Four estimates tested against bounds for the quantum Fredrickson–Andersen model on an open chain of four sites

The bonds ⟨ij⟩ are 1–2, 2–3, 3–4. Each site is 0 or 1 (excited, at energy δ), and at least one is excited. A site flips with amplitude −g times its number of excited neighbours. On which side of the lowest eigenvalue E₀ do the usual estimates from three moments of a state φ fall?
  (a) g = 1; δ = 6; φ is spread over all configurations
  (b) g = 1; δ = 4; φ is built from a configuration of lowest energy

Bounds are rounded outwards (lower ones down, upper ones up), while estimates and Ritz values are rounded to the nearest. Percentages come from the rounded numbers as printed.

(a) No off-diagonal element is positive, so by Perron–Frobenius some ground state is nonnegative and has every symmetry. Up to the site permutation (1 4)(2 3), the amplitudes (with their weights) are ψ₁ on 1000 (2), ψ₂ on 0100 (2), ψ₃ on 1100 (2), ψ₄ on 1010 (2), ψ₅ on 1001 (1), ψ₆ on 0110 (1), ψ₇ on 1110 (2), ψ₈ on 1101 (2), ψ₉ on 1111 (1). The weight w counts the configurations that share an amplitude. H is symmetric for the squared norm Σ wψ², and ⟨H⟩ = Σ wψ(Hψ)/Σ wψ². On the amplitudes, H acts as
  (Hψ)₁ = 6ψ₁ − ψ₃
  (Hψ)₂ = 6ψ₂ − ψ₃ − ψ₆
  (Hψ)₃ = −ψ₁ − ψ₂ + 12ψ₃ − ψ₇
  (Hψ)₄ = 12ψ₄ − 2ψ₇ − ψ₈
  (Hψ)₅ = 12ψ₅ − 2ψ₈
  (Hψ)₆ = −2ψ₂ + 12ψ₆ − 2ψ₇
  (Hψ)₇ = −ψ₃ − 2ψ₄ − ψ₆ + 18ψ₇ − ψ₉
  (Hψ)₈ = −ψ₄ − ψ₅ + 18ψ₈ − 2ψ₉
  (Hψ)₉ = −2ψ₇ − 4ψ₈ + 24ψ₉

φ = (1, 1, 1, 1, 1, 1, 1, 1, 1) has Hφ = (5, 4, 9, 9, 10, 8, 13, 14, 18) and H²φ = (21, 7, 86, 68, 92, 62, 181, 197, 350). Its means of H, H² and H³ are 144/15, 1624/15, 20976/15, so its energy is η = 48/5, with variance σ² = 1208/75 and third central moment κ = 6224/125. In the span of φ and Hφ, the Ritz values are η + y ± √(y² + σ²) with y = κ/(2σ²), here 1683/151 ± √(1361889/570025 + 1208/75) ≈ 6.845, 15.446, and φ's squared overlap with the lower state is p = [1 + y/√(y² + σ²)]/2 ≈ 0.680.

For any positive ψ, the lowest level is a weighted average of the entry-by-entry ratios Hψ/ψ, as the overlap of ψ with that nonnegative ground state shows. So the least ratio is a lower bound (Barta), while ⟨H⟩ is an upper bound. ψ = (20, 49, 11, 2, 1, 16, 3, 1, 1) gives Hψ = (109, 267, 60, 17, 10, 88, 22, 13, 14), with ratios of about 5.45, 5.45, 5.45, 8.5, 10, 5.5, 7.33, 13, 14. The least gives E₀ ≥ 267/49 ≥ 5.4489, and ⟨H⟩ = (4360 + 26166 + 1320 + 68 + 10 + 1408 + 132 + 26 + 14)/(800 + 4802 + 242 + 8 + 1 + 256 + 18 + 2 + 1) ≤ 5.4656.

Hence 5.4489 ≤ E₀ ≤ 5.4656, a gap of 3.1% of the trial energy's depth below the best unsymmetrized configuration (at 6). Numerically (uncertified) E₀ ≈ 5.4576, so the lower bound has 52% of the slack.

Set against that enclosure, the estimates from φ (with the Ritz values and p unrounded) are
  Weinstein, η − σ: 5.587, above E₀
  Temple, η − σ²/(β − η) with the upper Ritz value for β: 6.845, above E₀
  Davidson, which multiplies the lower Ritz value's gain on η by 2 − p: 5.963, above E₀
  connected moments, η − σ⁴/κ: 4.390, below E₀
Temple's formula has returned the lower Ritz value, an upper bound: it needs a β that is at most the second level. Weinstein's interval η ± σ always holds some level, but here not the lowest.

(b) Now
  (Hψ)₁ = 4ψ₁ − ψ₃
  (Hψ)₂ = 4ψ₂ − ψ₃ − ψ₆
  (Hψ)₃ = −ψ₁ − ψ₂ + 8ψ₃ − ψ₇
  (Hψ)₄ = 8ψ₄ − 2ψ₇ − ψ₈
  (Hψ)₅ = 8ψ₅ − 2ψ₈
  (Hψ)₆ = −2ψ₂ + 8ψ₆ − 2ψ₇
  (Hψ)₇ = −ψ₃ − 2ψ₄ − ψ₆ + 12ψ₇ − ψ₉
  (Hψ)₈ = −ψ₄ − ψ₅ + 12ψ₈ − 2ψ₉
  (Hψ)₉ = −2ψ₇ − 4ψ₈ + 16ψ₉

φ = (1, 0, 0, 0, 0, 0, 0, 0, 0) has Hφ = (4, 0, −1, 0, 0, 0, 0, 0, 0) and H²φ = (17, 1, −12, 0, 0, 0, 1, 0, 0). Its means of H, H² and H³ are 8/2, 34/2, 160/2, so η = 4, with σ² = 1 and κ = 4. The Ritz values are 6 ± √(4 + 1) ≈ 3.764, 8.236, and p ≈ 0.947.

ψ = (23, 56, 18, 3, 1, 26, 6, 1, 2) gives Hψ = (74, 180, 59, 11, 6, 84, 20, 4, 16), with ratios of about 3.22, 3.21, 3.28, 3.67, 6, 3.23, 3.33, 4, 8. The least gives E₀ ≥ 45/14 ≥ 3.2142, and ⟨H⟩ = (3404 + 20160 + 2124 + 66 + 6 + 2184 + 240 + 8 + 32)/(1058 + 6272 + 648 + 18 + 1 + 676 + 72 + 2 + 4) = 9408/2917 ≤ 3.2253.

Hence 3.2142 ≤ E₀ ≤ 3.2253, a gap of 1.4% of the trial energy's depth below the best unsymmetrized configuration (at 4). Numerically E₀ ≈ 3.2236, so the lower bound has 85% of the slack.

Set against that enclosure, the estimates from φ (with the Ritz values and p unrounded) are
  Weinstein: 3.000, below E₀
  Temple: 3.764, above E₀
  Davidson: 3.751, above E₀
  connected moments: 3.750, above E₀